Testing the harmonic approximation for a quadratic-plus-quartic potential on the line

(a) A particle on the line has H = −d²/dx² + V with V = 4x⁴ − x²/4 (ħ²/2m = 1). E₀ is its lowest energy. Let C be the estimate of E₀ from the harmonic approximation at the minimum of V. Prove or refute the claim E₀ ≥ C.
(b) As in (a), with V = 4x⁴ − 2x².
(c) As in (a), with V = 4x⁴ − 9x².

Bounds are rounded outwards (lower ones down, upper ones up), and in the proof C is rounded towards E₀. Gaps and percentages come from the rounded numbers as printed.

(a) The ground state has no node, so work among even states. By symmetry all formulas are written for x > 0.

V has its least value −1/256 at x = √2/8, where its second derivative in x is 1. So C = −1/256 + √(1/2) = √2/2 − 1/256 < 0.7033.

For real W(x), integrating ‖ψ′ + Wψ‖² by parts gives H = A†A + U, with A = d/dx + W and U = V + W′ − W² (W(0) = 0 leaves no boundary term). As A†A ≥ 0, E₀ ≥ inf U, and a number lies under U if the difference can be written with no negative term. With W = ax, U = 4x⁴ − (a² + 1/4)x² + a, and inf U is largest near a = 1.54. For W = 3x/2,
  W′ = 3/2 and W² = 9x²/4
  U = 4x⁴ − 5x²/2 + 3/2
  U − 71/64 = 4x⁴ − 5x²/2 + 25/64 = 4(x² − 5/16)² ≥ 0
so E₀ ≥ 71/64 > 1.1093. That exceeds C, so the claim is true here.

Upper bound. The mean energy of any trial state is at least E₀. The state ψ = e^(−ax²/2) has ⟨xⁿ⁺²⟩/⟨xⁿ⟩ = (n + 1)/(2a), and kinetic energy a/2. So ⟨H⟩ = a/2 + 3/a² − 1/(8a), which has a minimum near a = 2.25, and a = 5/2 gives E₀ ≤ 5/4 + 12/25 − 1/20 = 42/25 = 1.68.

A more flexible state does better. Take ψ = (1 + x²)φ with φ = e^(−7x²/4), so that ψ′/φ = −7x³/2 − 3x/2. Averaging over the normalized φ², ⟨xⁿ⁺²⟩/⟨xⁿ⟩ = (n + 1)/7, so ⟨x²⟩ = 1/7, ⟨x⁴⟩ = 3/49, ⟨x⁶⟩ = 15/343 and ⟨x⁸⟩ = 15/343. Then
  norm = ⟨x⁴ + 2x² + 1⟩ = 3/49 + 2/7 + 1 = 66/49
  kinetic = ⟨49x⁶/4 + 21x⁴/2 + 9x²/4⟩ = 15/28 + 9/14 + 9/28 = 3/2
  potential = ⟨4x⁸ + 31x⁶/4 + 7x⁴/2 − x²/4⟩ = 60/343 + 465/1372 + 3/14 − 1/28 = 475/686
and E₀ ≤ (3/2 + 475/686)/(66/49) = 376/231 < 1.6278.

So 1.1093 ≤ E₀ ≤ 1.6278, a gap of 32% of the zero-point energy (1.63). Numerically (uncertified) E₀ ≈ 1.62566. On the same scale the lower bound misses it by 32%, and the upper bounds 1.6800 and 1.6278 by 3.3% and 0.13%. C ≈ 0.70320 lies below the numerical E₀ by 57% of that scale.

(b) V has its least value −1/4 at x = 1/2, where its second derivative in x is 8. So C = −1/4 + 2 = 7/4 = 1.75.

The state ψ = e^(−ax²/2) has ⟨xⁿ⁺²⟩/⟨xⁿ⟩ = (n + 1)/(2a), and kinetic energy a/2. So ⟨H⟩ = a/2 + 3/a² − 1/a, which has a minimum near a = 2.00, and a = 2 gives E₀ ≤ 1 + 3/4 − 1/2 = 5/4 = 1.25. That is less than C, so the claim is false.

A valid lower bound. With W = bx² + ax, U = (4 − b²)x⁴ − 2abx³ − (a² + 2)x² + 2bx + a, and inf U is largest near a = 0.953 and b = 0.927. For W = 7x²/8 + x,
  W′ = 7x/4 + 1 and W² = 49x⁴/64 + 7x³/4 + x²
  U = 207x⁴/64 − 7x³/4 − 3x² + 7x/4 + 1
  U − 433/500 = 207x⁴/64 − 7x³/4 − 3x² + 7x/4 + 67/500 = (x − 4/5)²(207x²/64 + 137x/40 + 57/400) + (107/400)(x − 2/5)² ≥ 0
so E₀ ≥ 433/500 > 0.86.

So 0.86 ≤ E₀ ≤ 1.25, a gap of 27% of the zero-point energy (1.44). Numerically (uncertified) E₀ ≈ 1.188. On the same scale the lower bound misses it by 23%, and the upper by 4.3%. C = 1.75 lies above the numerical E₀ by 39% of that scale.

(c) V has its least value −81/16 at x = 3√2/4, where its second derivative in x is 36. So C = −81/16 + √18 = 3√2 − 81/16 > −0.82.

The state ψ = e^(−ax²/2) has ⟨xⁿ⁺²⟩/⟨xⁿ⟩ = (n + 1)/(2a), and kinetic energy a/2. So ⟨H⟩ = a/2 + 3/a² − 9/(2a), which has a minimum near a = 1.16, and a = 1 gives E₀ ≤ 1/2 + 3 − 9/2 = −1. That is less than C, so the claim is false.

A valid lower bound. With W = bx² + ax, U = (4 − b²)x⁴ − 2abx³ − (a² + 9)x² + 2bx + a, and inf U is largest near a = −1.55 and b = 2.00. For W = 2x² − 3x/2,
  W′ = 4x − 3/2 and W² = 4x⁴ − 6x³ + 9x²/4
  U = 6x³ − 45x²/4 + 4x − 3/2
  U + 17/6 = 6x³ − 45x²/4 + 4x + 4/3 = 6x(x − 1)² + (3/4)(x − 4/3)² ≥ 0
so E₀ ≥ −17/6 > −2.84.

So −2.84 ≤ E₀ ≤ −1.00, a gap of 58% of the zero-point energy (3.20). Numerically (uncertified) E₀ ≈ −1.858. On the same scale the lower bound misses it by 31%, and the upper by 27%. C ≈ −0.820 lies above the numerical E₀ by 32% of that scale.